Ising model on the simple cubic lattice, with J₁, J₂, J₄, J₅, J₆ and J₇

The infinite simple cubic lattice consists of the integer points (x, y, z), with metric R² = x² + y² + z². Each site has a spin σ = ±1, and H = Σ J σᵢσⱼ, counting each pair once, with couplings labelled by symmetry class.

class | R² | example | pairs per site
1 | 1 | (0,0,0) to (1,0,0) | 3
2 | 2 | (0,0,0) to (1,1,0) | 6
4 | 4 | (0,0,0) to (2,0,0) | 3
5 | 5 | (0,0,0) to (2,1,0) | 12
6 | 6 | (0,0,0) to (2,1,1) | 12
7 | 8 | (0,0,0) to (2,2,0) | 6

Bound the ground-state energy per site, E₀, for (J₁, J₂, J₄, J₅, J₆, J₇) = (3, −2, −1, 1, 1, 1), (20, −4, −3, −6, 2, −3), (−8, −4, 3, 1, 1, −1) and (−5, 2, 1, 2, 1, 1).

With spatial averages C = ⟨σᵢσⱼ⟩, the energy per site is E = 3J₁C₁ + 6J₂C₂ + 3J₄C₄ + 12J₅C₅ + 12J₆C₆ + 6J₇C₇. An inequality that holds in every state of a small cluster can be averaged over all the cluster's symmetry images. That makes it a linear constraint on these moments in any configuration, periodic or not. Below, a, b, c, … are the values on a cluster's sites, in order, and brackets give the classes of their pairs. Each step adds a constraint that the last optimum violates, and minimizes E again. The steps were picked from a wider search, with the final certificate known.

For (3, −2, −1, 1, 1, 1), E = 9C₁ − 12C₂ − 3C₄ + 12C₅ + 12C₆ + 6C₇. Term by term, E ≥ −54 at the moments (C₁, C₂, C₄, C₅, C₆, C₇) = (−1, 1, 1, −1, −1, −1).
On the right triangle a (0,0,0), b (2,1,0), c (0,0,1) [ac in class 1; ab in 5; bc in 6], ⟨(a+b+c)²⟩ = 3 + 2C₁ + 2C₅ + 2C₆ ≥ 1, as the sum is odd, so L₁ = 1 + C₁ + C₅ + C₆ ≥ 0. It was −2 at the last optimum; now linear programming gives E ≥ −36 at (1, 1, 1, −1, −1, −1).
On the triangle a (1,0,0), b (2,1,0), c (0,0,1) [ab, ac in 2; bc in 6], (b+c−a)² ≥ 1 gives L₂ = 1 − 2C₂ + C₆ ≥ 0. It was −2; now E ≥ −30 at (−1, 1, 1, −1, 1, −1).
On (2,0,0), (0,2,0), (0,0,1) [ac, bc in 5; ab in 7], (a+b+c)² ≥ 1 gives L₃ = 1 + 2C₅ + C₇ ≥ 0. It was −2; now E ≥ −24 at (−1, 1/2, 1, 0, 0, −1).
On (0,0,0), (1,0,0), (2,2,0) [ab in 1; bc in 5; ac in 7], (a+b+c)² ≥ 1 gives L₄ = 1 + C₁ + C₅ + C₇ ≥ 0. It was −1; now E ≥ −21 at (0, 0, 1, 0, −1, −1).
On (0,0,0), (2,0,0), (0,1,1) [ac in 2; ab in 4; bc in 6], (b+c−a)² ≥ 1 gives L₅ = 1 − C₂ − C₄ + C₆ ≥ 0. It was −1; now E ≥ −18 at (−1, 1, 1, −1, 1, 1).
The certificate is E + 18 = (9/2)L₁ + (9/2)L₂ + (3/2)L₃ + (9/2)L₄ + 3L₅, in which no term is negative. From above, a search of periodic cells suggests σ = −1 only where x + y + z ≡ 0 mod 2 (2-site cell, rock-salt order). Per cell 6 of 6, 0 of 12, 0 of 6, 24 of 24, 0 of 24 and 0 of 12 pairs are antiparallel, which matches the optimum, so E₀ = −18.
Relative to the ordering energy (a uniformly random configuration’s energy minus this one’s), 18, the gap went 200%, 100%, 67%, 33%, 17%, 0, and dropping one constraint reopens it to 50% (L₁), 50% (L₂), 17% (L₃), 25% (L₄) or 17% (L₅). For general couplings the multipliers are (3J₁ + 12J₅ − 12J₇)/2 on L₁, (3J₁ − 12J₂ + 12J₅ − 24J₆ − 12J₇)/2 on L₂, (12J₅ − 3J₁)/2 on L₃, (3J₁ − 12J₅ + 12J₇)/2 on L₄, 6J₂ + 24J₆ + 12J₇ − 3J₁ − 12J₅ on L₅ and 3J₁ − 6J₂ − 3J₄ + 12J₅ − 24J₆ − 12J₇ on (1 − C₄). Varying J₅ alone, the proof holds for 1 ≤ J₅ ≤ 5/4.

For (20, −4, −3, −6, 2, −3), E = 60C₁ − 24C₂ − 9C₄ − 72C₅ + 24C₆ − 18C₇. With L₁ to L₅, E ≥ −174 at (−1, 0, 0, 1, −1, 1).
On (0,0,0), (1,2,0), (2,0,1) [ab, ac in 5; bc in 6], (b+c−a)² ≥ 1 gives L₆ = 1 − 2C₅ + C₆ ≥ 0. It was −2; now E ≥ −159 at (−1, 1, 1, 1, 1, 1).
On (0,0,0), (1,0,0), (2,1,0) [ab in 1; bc in 2; ac in 5], (a+b−c)² ≥ 1 gives L₇ = 1 + C₁ − C₂ − C₅ ≥ 0. It was −2; now E ≥ −111 at (−1, −1/3, 1, 1/3, −1/3, 1).
On the sites of L₄, (a+b−c)² ≥ 1 gives L₈ = 1 + C₁ − C₅ − C₇ ≥ 0. It was −4/3; now E ≥ −87 at (−1, −1/3, 1, 1/3, −1/3, −1/3).
On (0,0,0), (2,0,0), (0,1,0) [ac in 1; ab in 4; bc in 5], (a−b+c)² ≥ 1 gives L₉ = 1 + C₁ − C₄ − C₅ ≥ 0. It was −4/3; now E ≥ −75 at (−1, −1/3, −1/3, 1/3, −1/3, −1/3).
On (0,0,0), (1,0,0), (2,0,0) [ab, bc in 1; ac in 4], (a+b+c)² ≥ 1 gives L₁₀ = 1 + 2C₁ + C₄ ≥ 0. It was −4/3, but (−3/5, 1/5, 1/5, 1/5, −3/5, 1/5) still reaches −75.
On (1,2,0), (0,0,1), (2,1,2) [all pairs in class 6], (a+b+c)² ≥ 1 gives L₁₁ = 1 + 3C₆ ≥ 0. It was −4/5; now E ≥ −71 at (−5/9, 1/9, 1/9, 1/3, −1/3, 1/9).
On a (0,0,0), b (2,0,0), c (0,1,0), d (2,1,0), e (0,2,0), add these lines, whose means follow the arrows:
  ac + bd + ce → 3C₁
  ae − (ab + cd) → −C₄
  −(ad + bc + de) → −3C₅
  −be → −C₇
Over 2⁵ states the least sum is −2, so L₁₂ = 2 + 3C₁ − C₄ − 3C₅ − C₇ ≥ 0. It was −8/9; now E ≥ −63 at (−1/3, 1/3, −1/3, 1/3, −1/3, 1/3).
On a (2,0,−1), b (0,−1,0), c (1,0,0), d (0,1,0), e (2,0,1) [ac, bc, cd, ce in 2; ae, bd in 4; ab, ad, be, de in 6], ⟨(a+b−c+d+e)²⟩ = 5 − 8C₂ + 4C₄ + 8C₆ ≥ 1, so L₁₃ = 1 − 2C₂ + C₄ + 2C₆ ≥ 0. It was −2/3; now E ≥ −57 at (−1/2, 1/6, 0, 1/3, −1/3, −1/2).
On a (0,−1,0), b (1,0,0), c (2,0,0), d (0,1,0), e (1,0,2), add:
  bc → C₁
  −(ab + bd) → −2C₂
  ad − be → 0, in class 4
  −(ac + cd + ce) → −3C₅
  ae + de → 2C₆
Over 2⁵ states the least sum is −2, so L₁₄ = 2 + C₁ − 2C₂ − 3C₅ + 2C₆ ≥ 0. It was −1/2; now E ≥ −55 at (−1/3, 1/3, −1/3, 1/3, 0, 1/3).
The certificate is E + 55 = 3L₈ + 2L₁₀ + 15L₁₂ + 4L₁₃ + 8L₁₄. Take σ = +1 only where x + y − z ≡ 0 mod 3 (3-site cell). Per cell 6 of 9, 6 of 18, 6 of 9, 12 of 36, 18 of 36 and 6 of 18 pairs are antiparallel, which matches the optimum, so E₀ = −55.
Relative to the ordering energy, 55, the gap went 216%, 189%, 102%, 58%, 36%, 36%, 29%, 15%, 3.6%, 0, and dropping one constraint reopens it to 3.6% (L₈), 3.6% (L₁₀), 20% (L₁₂), 2.9% (L₁₃) or 3.6% (L₁₄). The simpler choice of σ = +1 everywhere has moments (1, 1, 1, 1, 1, 1), so the certificate's nonzero terms are L₁₀ = 4 and L₁₃ = 2, and it lies 2·4 + 4·2 = 16 above the lower bound.

For (−8, −4, 3, 1, 1, −1), E = −24C₁ − 24C₂ + 9C₄ + 12C₅ + 12C₆ − 6C₇. With L₁ to L₁₄, E ≥ −63 at (1, 1, −1, −1, 1, 1).
On the sites of L₇, (a−b+c)² ≥ 1 gives L₁₅ = 1 − C₁ − C₂ + C₅ ≥ 0. It was −2; now E ≥ −39 at (1, 1, −1, 1, 1, 1).
On the sites of L₁₀, (a−b+c)² ≥ 1 gives L₁₆ = 1 − 2C₁ + C₄ ≥ 0. It was −2; now E ≥ −31 at (2/3, 1/3, 1/3, 0, −1/3, 1).
On (0,0,0), (2,2,0), (1,0,1) [ac in 2; bc in 6; ab in 7], (b+c−a)² ≥ 1 gives L₁₇ = 1 − C₂ + C₆ − C₇ ≥ 0. It was −2/3; now E ≥ −27 at (2/3, 1/3, 1/3, 0, −1/3, 1/3).
On a (0,1,−1), b (0,0,0), c (1,1,0), d (2,2,0), e (1,0,1) [ab, ac, bc, be, cd, ce in 2; ad, ae, de in 6; bd in 7], ⟨(a−b−c+d+e)²⟩ = 5 − 8C₂ + 6C₆ − 2C₇ ≥ 1, so L₁₈ = 2 − 4C₂ + 3C₆ − C₇ ≥ 0. It was −2/3, but (4/9, 1/9, −1/9, −4/9, −1/3, 5/9) still reaches −27.
On the sites of L₄, (b+c−a)² ≥ 1 gives L₁₉ = 1 − C₁ + C₅ − C₇ ≥ 0. It was −4/9, but (0, 1, −1, 0, 1, 1) still reaches −27.
On (0,0,0), (2,0,0), (1,1,0) [ac, bc in 2; ab in 4], (a+b−c)² ≥ 1 gives L₂₀ = 1 − 2C₂ + C₄ ≥ 0. It was −2; now E ≥ −129/5 at (2/5, 2/5, −1/5, −1/5, 0, 2/5).
On the regular hexagon a (0,1,0), b (1,2,0), c (0,0,1), d (2,2,1), e (1,0,2), f (2,1,2), add:
  −(ab + ac + bd + ce + df + ef) → −6C₂
  ad + ae + bc + bf + cf + de → 6C₆
  −(af + be + cd) → −3C₇
Over 2⁶ states the least sum is −3, so L₂₁ = 1 − 2C₂ + 2C₆ − C₇ ≥ 0. It was −1/5; now E ≥ −25 at (1/3, 1/3, −1/3, −1/3, 0, 1/3).
The certificate is E + 25 = 2L₁₃ + 10L₁₅ + 6L₁₆ + 2L₁₉ + L₂₀ + 4L₂₁. Take σ = −1 only where x + y − z ≡ 0, 1, 2 mod 6 (6-site cell). Per cell 6 of 18, 12 of 36, 12 of 18, 48 of 72, 36 of 72 and 12 of 36 pairs are antiparallel, which matches the optimum, so E₀ = −25.
Relative to the ordering energy, 25, the gap went 152%, 56%, 24%, 8.0%, 8.0%, 8.0%, 3.2%, 0, and dropping one constraint reopens it to 3.2% (L₁₃), 20% (L₁₅), 32% (L₁₆), 8.0% (L₁₉), 8.0% (L₂₀) or 3.2% (L₂₁). As C₆ = (1/2)L₁₃ − (1/2)L₂₀, any configuration within ε of E₀ has −(1/2)ε ≤ C₆ ≤ (1/4)ε.

For (−5, 2, 1, 2, 1, 1), E = −15C₁ + 12C₂ + 3C₄ + 24C₅ + 12C₆ + 6C₇. With L₁ to L₂₁, E ≥ −38 at (1, −1, 1, −1/3, −1/3, −1/3).
On a (−1,0,0), b (0,0,0), c (1,0,0), d (0,2,0), e (0,0,2), add:
  −(ab + bc) → −2C₁
  ac − (bd + be) → −C₄
  ad + ae + cd + ce → 4C₅
  de → C₇
Over 2⁵ states the least sum is −2, so L₂₂ = 2 − 2C₁ − C₄ + 4C₅ + C₇ ≥ 0. It was −8/3; now E ≥ −34 at (1/5, −1, −3/5, −3/5, −1/3, 1/5).
On (0,0,0), (2,0,0), (1,2,0) [ab in 4; ac, bc in 5], (a+b+c)² ≥ 1 gives L₂₃ = 1 + C₄ + 2C₅ ≥ 0. It was −4/5; now E ≥ −32 at (1/3, −1, −1/3, −1/3, −1/3, −1/3).
On a (1,0,−1), b (0,1,−1), c (0,0,0), d (1,0,0), e (0,1,0), f (2,1,0), g (1,2,0), k (1,0,1), l (0,1,1) [ad, be, cd, ce, dk, el in 1; ab, ac, bc, ck, cl, de, df, eg, fg, kl in 2; ae, af, bd, bg, dl, ek, fk, gl in a further class 3, with R² = 3; ak, bl, dg, ef in 4; ag, bf, cf, cg, fl, gk in 5; al, bk in 6], ⟨(a+b+c−d−e+f+g+k+l)²⟩ = 9 − 12C₁ + 12C₂ + 12C₅ + 4C₆ ≥ 1, so L₂₄ = 2 − 3C₁ + 3C₂ + 3C₅ + C₆ ≥ 0. It was −10/3; now E ≥ −59/3 at (0, −5/9, −1, 0, −1/3, −1).
On (0,0,0), (2,0,0), (0,2,0) [ab, ac in 4; bc in 7], (a+b+c)² ≥ 1 gives L₂₅ = 1 + 2C₄ + C₇ ≥ 0. It was −2; now E ≥ −37/2 at (7/18, 1/18, −2/9, −2/9, −1/3, −5/9).
On a (1,0,0), b (0,1,0), c (2,1,0), d (1,2,0), e (0,0,1), f (2,0,1), g (1,1,1), k (0,2,1), l (2,2,1), m (1,0,2), o (0,1,2), p (2,1,2), r (1,2,2) [ab, ac, ae, af, ag, bd, be, bg, bk, cd, cf, cg, cl, dg, dk, dl, eg, em, eo, fg, fm, fp, gk, gl, gm, go, gp, gr, ko, kr, lp, lr, mo, mp, or, pr in 2; ad, am, bc, bo, cp, dr, ef, ek, fl, kl, mr, op in 4; ak, al, ao, ap, bf, bl, bm, br, ce, ck, cm, cr, de, df, do, dp, ep, er, fo, fr, km, kp, lm, lo in 6; ar, bp, co, dm, el, fk in 7], ⟨(a+b+c+d+e+f−g+k+l+m+o+p+r)²⟩ = 13 + 24C₂ + 24C₄ + 48C₆ + 12C₇ ≥ 1, so L₂₆ = 1 + 2C₂ + 2C₄ + 4C₆ + C₇ ≥ 0. It was −11/9; now E ≥ −16 at (1/3, 0, −1/3, −1/3, 0, −1/3).
The certificate is E + 16 = (7/20)L₁₆ + (71/20)L₂₂ + (13/10)L₂₃ + (12/5)L₂₄ + (1/20)L₂₅ + (12/5)L₂₆. Take σ = −1 only where y − z ≡ 0, 1 mod 4 (4-site cell). Per cell 4 of 12, 12 of 24, 8 of 12, 32 of 48, 24 of 48 and 16 of 24 pairs are antiparallel, which matches the optimum, so E₀ = −16.
Relative to the ordering energy, 16, the gap went 138%, 113%, 100%, 23%, 16%, 0, and dropping one constraint reopens it to 0.99% (L₁₆), 10% (L₂₂), 5.8% (L₂₃), 46% (L₂₄) or 16% (L₂₆). Dropping just L₂₅ costs nothing. The simpler choice of σ = −1 only where y + z ≡ 0 mod 2 (2-site cell) has moments (−1/3, −1/3, 1, −1/3, −1/3, 1), so the certificate's nonzero terms are L₁₆ = 8/3, L₂₂ = 4/3, L₂₃ = 4/3, L₂₄ = 2/3, L₂₅ = 4 and L₂₆ = 2, and it lies (7/20)·(8/3) + (71/20)·(4/3) + (13/10)·(4/3) + (12/5)·(2/3) + (1/20)·4 + (12/5)·2 = 14 above the lower bound.

The searches whose results were kept took 0.5 s, with candidate clusters and inequalities already listed.